Twelve spin-polarized electrons on Haldane's sphere at 2l = 26 with V₁, V₃ and V₅ repulsion

N = 12 spin-polarized electrons share the 27 orbitals of one Landau level on a sphere, a finite shell with l = 13. That is the value 2l = (5/2) N − 4 of Jain's ν = 2/5 state. With n_m the number of pairs of angular momentum 2l − m (m odd), and Haldane's pseudopotentials V_m as coefficients,
H = n₁ + 0.4 n₃ + 0.1 n₅.
Bound the ground-state energy E.

Bounds are rounded outwards (lower ones down, upper ones up), and the certificate's constant down. Gaps come from the printed numbers.

The 13 numbers n_m ≥ 0 sum to 66. Spread evenly over the pair states they give 13.93, the mean energy of all 1.7×10⁷ states. The occupations 100000111111000000001111100 of the L_z orbitals give E ≤ 10.57. An unrestricted determinant (0.5 s) gives E ≤ 10.32. The best vector in 332,578 occupation states (58 s) gives E ≤ 9.40. Gaps to the best upper bound are given as shares of the 4.53 gained below that mean.

Minimizing ⟨H⟩ over mean n_m, under conditions that every state obeys, bounds E from below. The rank-k density multipole has the square G_k = 12 + 2 Σ R_k(m) n_m ≥ 0, where the 6j symbol in R_k(m) = 27(−1)^m{13 13 26−m; 13 13 k} makes it a polynomial in x = (26 − m)(27 − m)/364 − 1: R₁ = x, R₂ = (1092 x² + 3 x − 364)/725.
The G_k with k ≤ 1 leave the bound at the trivial 0.
With G₁ and G₂ alone, the minimum 3.31 has n₅ ≈ 33.17, n₇ ≈ 17.06 and n₂₅ ≈ 15.77, where R₂ ≈ −0.392, −0.499, 0.984 and G₁ = G₂ = 0. Dually, with rounded multipliers, every V_m ≥ 0.1017 + 0.3329 R₁ + 0.2332 R₂, and Σ R_k n_m ≥ −6, so E ≥ 66·0.1017 − 6·0.5661 ≥ 3.31.
With G₁, …, G₃ alone, the minimum 7.86 has n₃ ≈ 14.05, n₅ ≈ 22.43, n₁₅ ≈ 25.36 and n₁₇ ≈ 4.16, where R₃ ≈ −0.433, −0.364, 0.314, 0.068 and G₁ = G₂ = G₃ = 0. Dually, again with rounded multipliers, every V_m ≥ 0.2504 + 0.6176 R₁ + 0.5640 R₂ + 0.2632 R₃, so E ≥ 66·0.2504 − 6·1.4448 ≥ 7.85.
With G₁, …, G₄ alone, the minimum 8.04 has n₁ ≈ 5.14, n₅ ≈ 29.04, n₇ ≈ 5.90, n₁₅ ≈ 12.11 and n₁₇ ≈ 13.81, where R₄ ≈ −0.256, 0.111, 0.370, −0.430, −0.354 and G₁ = G₂ = G₃ = G₄ = 0.
With G₁, …, G₈ alone, the minimum 8.23 has n₁ ≈ 4.21, n₃ ≈ 3.10, n₅ ≈ 27.90, n₇ ≈ 1.37, n₁₁ ≈ 7.69, n₁₃ ≈ 1.96 and n₁₇ ≈ 19.77, where R₈ ≈ −0.301, 0.138, −0.273, 0.226, −0.272, −0.125, 0.226 and G₁ = G₂ = G₃ = G₄ = G₇ = G₈ = 0.
Each row gives the bound, and the multipole that its minimum violates most, both from unrounded n_m.
conditions | E ≥ | gap | worst multipole | time
G_k, k ≤ 1 | 0.00 | 208% | G₂ = −51 | <1 ms
G_k, k ≤ 2 | 3.31 | 134% | G₃ = −45 | <1 ms
G_k, k ≤ 3 | 7.86 | 34% | G₄ = −17 | <1 ms
G_k, k ≤ 4 | 8.04 | 30% | G₇ = −15 | <1 ms
G_k, k ≤ 5 | 8.04 | 30% | G₇ = −15 | <1 ms
G_k, k ≤ 6 | 8.04 | 30% | G₇ = −15 | 1 ms
G_k, k ≤ 8 | 8.23 | 26% | G₁₄ = −11 | 2 ms
G_k, k ≤ 10 | 8.24 | 26% | G₁₄ = −9.8 | 4 ms
G_k, k ≤ 12 | 8.24 | 26% | G₁₄ = −9.8 | 4 ms
G_k, k ≤ 16 | 8.25 | 25% | G₁₇ = −6.6 | 5 ms
G_k, k ≤ 20 | 8.26 | 25% | G₂₄ = −1.3 | 8 ms
G_k, k ≤ 26 | 8.27 | 25% | all ≥ 0 | 20 ms

A rounded certificate for the full linear program subtracts
0.312 G₁ + 0.286 G₂ + 0.151 G₃ + 0.02 G₄ + 0.014 G₇ + 0.002 G₁₄ + 0.001 G₁₆ + 0.008 G₂₄
from H, leaving the constant −9.5280 and pair energies ≥ 0.2692. So E ≥ 66·0.2692 − 9.5280 ≥ 8.23. The best trial state's excess of 1.17 over that sits, by unrounded values, in G₃ (33%), G₇ (17%), G₂ (16%), G₄ (10%), n₉ (5%) and n₂₃ (5%), with the other 14% in smaller terms. The unrounded certificate, which isn't printed, proves the stronger 8.27.

For cubic O, O†O + OO† has no three-body part, so it constrains the n_m too. Its positivity for O = a†a†a† (T1: 35 blocks up to 5×5, 50 ms) gives 8.74 (gap 15%). Adding O = a†a†a (T2: 39 blocks up to 13×13, 0.2 s) gives 9.07 (gap 7.3%). In all, 9.07 ≤ E ≤ 9.40, with the lower bound from the run with T2, whose own certificate isn't printed.

The mean n_m for m ≤ 19 at each optimum, and the structure factor from all the unrounded n_m (uncertified):
m | x | spread evenly | linear program | + T1, T2 | best trial
1 | 0.79 | 9.59 | 3.45 | 3.06 | 3.00
3 | 0.52 | 8.84 | 6.97 | 12.63 | 13.73
5 | 0.27 | 8.09 | 20.40 | 9.61 | 8.97
7 | 0.04 | 7.33 | 7.68 | 8.77 | 6.52
9 | −0.16 | 6.58 | 0 | 5.67 | 6.23
11 | −0.34 | 5.83 | 2.18 | 4.73 | 6.23
13 | −0.50 | 5.08 | 4.96 | 4.68 | 5.88
15 | −0.64 | 4.32 | 7.25 | 5.23 | 4.89
17 | −0.75 | 3.57 | 8.49 | 4.79 | 3.72
19 | −0.85 | 2.82 | 4.61 | 3.41 | 2.74
G_k/12 for k = 1, …, 12, linear program: 0, 0, 0, 0, 3.02, 0.85, 0, 0.62, 0.76, 1.50, 0.94, 0.70.
+ T1, T2: 0.00, 0.03, 0.11, 0.52, 1.48, 1.07, 1.10, 1.05, 0.74, 0.54, 0.43, 0.41.
Best trial: 0.00, 0.05, 0.21, 0.47, 1.08, 1.48, 1.20, 0.96, 0.69, 0.51, 0.41, 0.38.

Adding ⟨H⟩ ≤ 9.4 and extremizing each quantity proves that every ground state has 2.01 ≤ ⟨n₁⟩ ≤ 6.04, 4.89 ≤ ⟨n₃⟩ ≤ 16.42, 4.44 ≤ ⟨G₆⟩ ≤ 28.50 and G₁ ≤ 1.22. As L(L + 1) = 182 G₁, its angular momentum is L ≤ 14, out of a possible 90.